Seven quantum particles joined as a network of 9 bonds: bounds from springs

Seven distinguishable particles of mass 1 move in the two-dimensional continuum at zero total momentum. They are bonded along 16, 17, 24, 25, 26, 27, 34, 35, 67, and H = Σpᵢ²/2mᵢ + Σ_bonds v(r), with ħ = 1. Bound the ground-state energy E for v = √r and v = r⁶.

Bounds are rounded outwards (lower ones down, upper ones up), and the constants in their formulas in the safe direction; error margins can move even an exact value by one in its last digit. Percentages come from the printed numbers.

If the kinetic energy is at least Σap², with each p conjugate to its bond, then E is at least the sum of the lowest levels e(a) of ap² + v. The naive split divides each particle's 1/2m equally among its bonds. Any springs kr²/2 on the bonds give a split that wastes nothing: if their ground state has ⟨r²⟩ = D on a bond, then a = kD²/2 and p = Σₗ⟨rₗ·r⟩pₗ/⟨r²⟩ (optimized Hall–Post). In the tables D, a and e are rounded down in turn, and sums count each bond of a row. For k = 1 the normal modes' z = ω² solve (z − 2)(z − 4)(z² − 4z + 2)(z² − 8z + 14) = 0, and are 0.586, 2, 2.59, 3.41, 4, 5.41, so Σω = ΣD ≈ 9.962.
bonds | naive a | D | a
16, 17 | 1/4 + 1/6 = 5/12 | 1.10063 | 0.60569
24, 25 | 1/8 + 1/4 = 3/8 | 1.13991 | 0.64969
26, 27 | 1/8 + 1/6 = 7/24 | 1.03636 | 0.53702
34, 35 | 1/4 + 1/4 = 1/2 | 1.20419 | 0.72503
67 | 1/6 + 1/6 = 1/3 | 0.99999 | 0.49999

For v = √r, scaling gives e(a) ≥ 1.51575 a^(1/5). The best springs obey k ∝ 1/D^(3/4), solved by iteration (0.05 s) and rounded.
bond | naive e | e at k = 1 | tuned k | D | a | e
16 (×2) | 1.272 | 1.37112 | 0.91 | 1.14506 | 0.59657 | 1.36697
24 (×2) | 1.245 | 1.39049 | 0.87 | 1.22411 | 0.65182 | 1.39140
26 (×2) | 1.184 | 1.33852 | 0.97 | 1.05666 | 0.54151 | 1.34075
34 (×2) | 1.319 | 1.42134 | 0.82 | 1.32325 | 0.71790 | 1.41853
67 | 1.216 | 1.31953 | 1 | 1.01534 | 0.51545 | 1.32759
Summing over bonds gives E ≥ 11.256 (naive), 12.36247 (k = 1) and 12.36289 (tuned k). Parabolas α + 0.324 kr²/2 that touch v lie above it, so envelope theory gives Σα + Σω ≤ 8.075 + 9.450 × √0.324, and E ≤ 13.455. A Gaussian with variances sD has ⟨H⟩ ≤ 2.3624/s + 10.078 s^(1/4), so E ≤ 12.437 at s = 0.95. Write it as exp(−ρ²/4s). Any function of this hyperradius ρ sees at most −0.78747∇² + 5.5012 √ρ in 12 dimensions, the operator that reproduces those terms, so E ≤ 12.420.
Thus 12.36289 ≤ E ≤ 12.420. Relative to the best upper bound, the three splits fall short by 9.4%, 0.46% and 0.46%, and the envelope misses by 8.3%. Tuning the springs closes under 1% of the gap left at k = 1.

For v = r⁶, scaling gives e(a) ≥ 2.60938 a^(3/4). The best springs obey k ∝ D², solved by iteration (0.06 s) and rounded.
bond | naive e | e at k = 1 | tuned k | D | a | e
16 (×2) | 1.353 | 1.7915 | 0.92 | 1.15904 | 0.61795 | 1.8186
24 (×2) | 1.250 | 1.8882 | 0.94 | 1.17306 | 0.64675 | 1.8818
26 (×2) | 1.035 | 1.6369 | 0.85 | 1.11983 | 0.53295 | 1.6276
34 (×2) | 1.551 | 2.0502 | 1 | 1.21027 | 0.73237 | 2.0657
67 | 1.144 | 1.5515 | 0.81 | 1.08625 | 0.47787 | 1.4997
Summing over bonds gives E ≥ 11.522 (naive), 16.2851 (k = 1) and 16.2871 (tuned k). Parabolas α + 2.96 kr²/2 that touch v lie below it, so envelope theory gives Σα + Σω ≥ −5.464 + 9.542 × √2.96, and E ≥ 10.952. A Gaussian with variances sD has ⟨H⟩ ≤ 2.3856/s + 670.97 s³, so E ≤ 17.144 at s = 0.186. Functions of its hyperradius see at most −0.79520∇² + 0.24962 ρ⁶ in 12 dimensions, so E ≤ 16.855.
Thus 16.2871 ≤ E ≤ 16.855. Relative to the best upper bound, the three splits fall short by 32%, 3.4% and 3.4%, and the envelope misses by 35%. Tuning the springs closes under 1% of the gap left at k = 1.